Density-matrix bounds for dioxirane (CH₂O₂) as its C–O bonds stretch, (8e, 8o)

The model geometry is C2v, with these bond lengths in Å: each C–O 1.37; O1–O2 1.47; each C–H 1.09. Angle: H1–C–O1 117°. Dihedral: H1–C–O1–O2 about −109°. From there C–O1 and C–O2 are set to r = 1.3, 1.37, 1.5, 1.6, 1.8, 1.9 and 2.1 Å, with the other exactly given coordinates fixed. At each point H is the Coulomb Hamiltonian of 8 electrons in the 8 natural orbitals of a ¹A₁ CASSCF/def2-SVP solution, with 8 inner orbitals (4 a₁, 1 a₂, 2 b₁, 1 b₂) kept full. This finite model is defined by its integrals in double precision, and its lower bounds say nothing about the continuum.

Orbitals at 1.37 Å (C2v labels; main atomic weights):
1 (a₁): σ(C–O, C–H); C 2s 45%, H 1s 30%
2 (a₁): σ(C–O); O 2p 50%, C 2p 35%
3 (b₂): σ(C–H); C 2p 54%, H 1s 45%
4 (b₁): σ(C–O); O 2p 64%, C 2p 34%
5 (b₁): σ*(C–O); C 2p 58%, O 2p 32%
6 (a₁): σ*(C–O, C–H); C 2s 48%, O 2p 18%, H 1s 17%
7 (b₂): σ*(C–H); H 1s 52%, C 2p 37%
8 (a₁): σ*(C–O, C–H); C 2p 41%, H 1s 36%, non-valence 10%

E(r) is H's lowest singlet eigenvalue, in millihartree (mEh) from −188.450 hartree. The correlation energy will mean its depth below the restricted Hartree–Fock solution of H that is reached from Φ, the closed-shell determinant of these orbitals with most weight in that state. How do the lower bounds hold up along this path, and do MP2 or coupled cluster fall below them?

Energy bounds are rounded outwards (lower ones down, upper ones up), and MP2, CCSD and CCSD(T) energies towards E. The bounds' gaps, and the percentages that follow, come from the printed numbers.

⟨H⟩ is linear in the one- and two-electron density matrices (the moments), so its minimum under conditions that every state obeys is a lower bound, here certified in interval arithmetic. The minimizing moments are called the optimum. With annihilators a, occupations n = a†a and their total N, ⟨B†B⟩ ≥ 0 for any linear combination B of monomials aa (D), a†a† (Q) or a†a (G). For aaa (T1) or a†aa (T2), the three-electron terms cancel in ⟨B†B + BB†⟩ ≥ 0. The moments are spin-invariant, and obey the sum rules ⟨X(N − 8)⟩ = ⟨XS_z⟩ = 0 for X = 1 or a†a.

Full CI gives the trial state Ψ (¹A₁), which is numerically exact, so the gaps below are the lower bounds' own slack.
r | natural occupations | weight of Φ | correlation energy | E ≤
1.3 Å | 1.99 1.98 1.98 1.98 0.02 0.02 0.02 0.02 | 0.96 | 84.5 | −80.718
1.37 Å | 1.98 1.98 1.98 1.97 0.03 0.02 0.02 0.02 | 0.95 | 92.2 | −92.640
1.5 Å | 1.98 1.98 1.97 1.94 0.06 0.04 0.02 0.02 | 0.94 | 109 | −79.732
1.6 Å | 1.98 1.98 1.95 1.92 0.08 0.05 0.02 0.02 | 0.91 | 124 | −54.906
1.8 Å | 1.98 1.98 1.91 1.83 0.17 0.10 0.02 0.02 | 0.85 | 161 | 3.276
1.9 Å | 1.98 1.98 1.88 1.77 0.22 0.13 0.02 0.02 | 0.81 | 181 | 30.409
2.1 Å | 1.98 1.98 1.80 1.62 0.36 0.22 0.02 0.02 | 0.71 | 222 | 75.368

Lower bounds, with each gap as a share of the correlation energy:
r | DQ | DQG | DQG+T1 | DQG+T1+T2
1.3 Å | −371 (344%) | −91.52 (13%) | −82.79 (2.5%) | −80.863 (0.17%)
1.37 Å | −413 (347%) | −104.85 (13%) | −95.10 (2.7%) | −92.828 (0.20%)
1.5 Å | −450 (340%) | −94.45 (14%) | −83.10 (3.1%) | −80.026 (0.27%)
1.6 Å | −460 (327%) | −71.46 (13%) | −59.16 (3.4%) | −55.312 (0.33%)
1.8 Å | −468 (293%) | −16.9 (13%) | −2.87 (3.8%) | 2.571 (0.44%)
1.9 Å | −484 (284%) | 8.4 (12%) | 23.59 (3.8%) | 29.520 (0.49%)
2.1 Å | −539 (277%) | 50.5 (11%) | 67.81 (3.4%) | 74.217 (0.52%)
mean seconds | 0.1 | 0.2 | 0.5 | 2.8

Next is the DQG optimum, uncertified. An eigenvalue is the least value of a condition's mean square over B with coefficients of norm 1 (– if above −10⁻⁵).
r | DQG gap | largest difference from Ψ's occupations | T1 eigenvalue | T2 eigenvalue | gap closed by T1
1.3 Å | 10.802 | 0.0044 | −0.0064 | −0.011 | 81%
1.37 Å | 12.21 | 0.0067 | −0.0073 | −0.013 | 80%
1.5 Å | 14.718 | 0.0080 | −0.0085 | −0.015 | 77%
1.6 Å | 16.554 | 0.0090 | −0.0092 | −0.016 | 74%
1.8 Å | 20.176 | 0.017 | −0.011 | −0.020 | 70%
1.9 Å | 22.009 | 0.019 | −0.014 | −0.023 | 69%
2.1 Å | 24.868 | 0.016 | −0.022 | −0.034 | 70%

At 1.37 Å, Ψ has the leading weights |22220000⟩ 0.955, |22202000⟩ 0.0074, |21211100⟩ 0.0048 (digits are occupations of that point's natural orbitals, in order). The DQG optimum violates T1, for example on orbitals 1 [σ(C–O, C–H)], 4 [σ(C–O)], 5 [σ*(C–O)] and 6, 8 [σ*(C–O, C–H)]. Take B₁ = a₈↑a₆↑a₄↓ and B₂ = a₈↑a₅↑a₁↓ (braces are anticommutators).
rounded mean of | Ψ | DQG
{B₁†, B₁} = n₄↓n₆↑n₈↑ + (1−n₄↓)(1−n₆↑)(1−n₈↑) = 1 − n₄↓ − n₆↑ − n₈↑ + n₄↓n₆↑ + n₄↓n₈↑ + n₆↑n₈↑ | 0.0106 | 0.0115
{B₂†, B₂} = n₁↓n₅↑n₈↑ + (1−n₁↓)(1−n₅↑)(1−n₈↑) | 0.0050 | −0.0007
{B₁†, B₂} = [n₈↑ + (1−n₈↑)]a†₄↓a†₆↑a₅↑a₁↓ = a†₄↓a†₆↑a₅↑a₁↓ | −0.0038 | −0.0049
The last column's −0.0007 for B₂ is already impossible, and the cross term makes it worse. For B = B₁ + 2B₂, ⟨B†B + BB†⟩ = 0.0115 − 4×0.0007 − 4×0.0049 = −0.0109, against 0.0154 in Ψ. Alone, this 2×2 block gives E ≥ −104.68, closing 1.4% of the gap.

That optimum also violates T2, for example on orbitals 1 [σ(C–O, C–H)], 3 [σ(C–H)], 4 [σ(C–O)], 5 [σ*(C–O)] and 6 [σ*(C–O, C–H)]. Take B₁ = a†₃↓a₆↑a₄↑ and B₂ = a†₃↓a₅↑a₁↑.
rounded mean of | Ψ | DQG
{B₁†, B₁} = (1−n₃↓)n₄↑n₆↑ + n₃↓(1−n₄↑)(1−n₆↑) = n₃↓ − n₃↓n₄↑ − n₃↓n₆↑ + n₄↑n₆↑ | 0.0143 | 0.0181
{B₂†, B₂} = n₁↑(1−n₃↓)n₅↑ + (1−n₁↑)n₃↓(1−n₅↑) | 0.0049 | −0.0007
{B₁†, B₂} = [(1−n₃↓) + n₃↓]a†₄↑a†₆↑a₅↑a₁↑ = a†₄↑a†₆↑a₅↑a₁↑ | −0.0056 | −0.0058
The last column's −0.0007 for B₂ is already impossible, and the cross term makes it worse. For B = B₁ + 2B₂, ⟨B†B + BB†⟩ = 0.0181 − 4×0.0007 − 4×0.0058 = −0.0079, against 0.0115 in Ψ. Alone, this 2×2 block gives E ≥ −104.78, closing 0.6% of the gap.

At 2.1 Å, where the DQG gap is largest in mEh, Ψ has the leading weights |22220000⟩ 0.712, |22202000⟩ 0.104, |22111100⟩ 0.097. The DQG optimum violates T1, for example on orbitals 3 [σ(C–O)] and 5, 6 [σ*(C–O)]. Take B₁ = a₅↓a₅↑a₃↑ and B₂ = a₆↓a₆↑a₃↑.
rounded mean of | Ψ | DQG
{B₁†, B₁} = n₃↑n₅↑n₅↓ + (1−n₃↑)(1−n₅↑)(1−n₅↓) = 1 − n₃↑ − n₅↑ − n₅↓ + n₃↑n₅↑ + n₃↑n₅↓ + n₅↑n₅↓ | 0.133 | 0.138
{B₂†, B₂} = n₃↑n₆↑n₆↓ + (1−n₃↑)(1−n₆↑)(1−n₆↓) | 0.022 | 0.003
{B₁†, B₂} = [n₃↑ + (1−n₃↑)]a†₅↑a†₅↓a₆↓a₆↑ = a†₅↑a†₅↓a₆↓a₆↑ | 0.052 | 0.054
In the last column the cross term's size exceeds the Cauchy–Schwarz limit √(0.138×0.003) = 0.020. For B = B₁ − 2B₂, ⟨B†B + BB†⟩ = 0.138 + 4×0.003 − 4×0.054 = −0.066, against 0.013 in Ψ. Alone, this 2×2 block gives E ≥ 51.1, closing 2.4% of the gap.

That optimum also violates T2, for example on orbitals 4 [σ(C–O)] and 5, 6 [σ*(C–O)]. Take B₁ = a†₅↓a₆↑a₄↑ and B₂ = a†₆↓a₅↑a₄↑.
rounded mean of | Ψ | DQG
{B₁†, B₁} = n₄↑(1−n₅↓)n₆↑ + (1−n₄↑)n₅↓(1−n₆↑) = n₅↓ − n₄↑n₅↓ + n₄↑n₆↑ − n₅↓n₆↑ | 0.135 | 0.142
{B₂†, B₂} = n₄↑n₅↑(1−n₆↓) + (1−n₄↑)(1−n₅↑)n₆↓ | 0.023 | 0.002
{B₁†, B₂} = −[n₄↑ + (1−n₄↑)]a†₆↑a†₆↓a₅↓a₅↑ = −a†₆↑a†₆↓a₅↓a₅↑ | −0.052 | −0.054
In the last column the cross term's size exceeds the Cauchy–Schwarz limit √(0.142×0.002) = 0.017. For B = B₁ + 2B₂, ⟨B†B + BB†⟩ = 0.142 + 4×0.002 − 4×0.054 = −0.066, against 0.019 in Ψ. Alone, this 2×2 block gives E ≥ 51.0, closing 2.0% of the gap.

MP2, CCSD (iterated from the CISD amplitudes) and CCSD(T) are floating-point values for the same H, on the restricted Hartree–Fock solution that Φ relaxes to. A value below a lower bound is marked with the first rung that shows it. Unmarked values lie above E.
r | HOMO–LUMO gap (hartree) | MP2 | CCSD | CCSD(T)
1.3 Å | 1.23 | −60.2 | −80.33 | −80.625
1.37 Å | 1.13 | −69.6 | −92.12 | −92.522
1.5 Å | 0.90 | −51.0 | −78.86 | −79.554
1.6 Å | 0.76 | −20.7 | −53.69 | −54.68
1.8 Å | 0.56 | 50.7 | 5.17 | 3.50
1.9 Å | 0.50 | 85.3 | 32.40 | 30.487
2.1 Å | 0.40 | 149.9 | 77.6 | 73.69 < DQG+T1+T2
CCSD(T) is below this H's exact energy at 2.1 Å, by at least 74.217 − 73.69 = 0.527 mEh (0.24% of the correlation energy).

One point's lower bound and another's upper bound enclose E(2.1 Å) − E(1.37 Å), which the trial energies put at 168.008.
conditions | at least | at most | width over that
DQG | 50.5 − (−92.640) = 143.14 | 75.368 − (−104.85) = 180.218 | 22%
DQG+T1 | 67.81 − (−92.640) = 160.45 | 75.368 − (−95.10) = 170.468 | 6.0%
DQG+T1+T2 | 74.217 − (−92.640) = 166.857 | 75.368 − (−92.828) = 168.196 | 0.80%
DQG+T1 proves that 1.37 Å is the lowest of these points in this orbital space, whereas DQG cannot rule out 1.5 Å.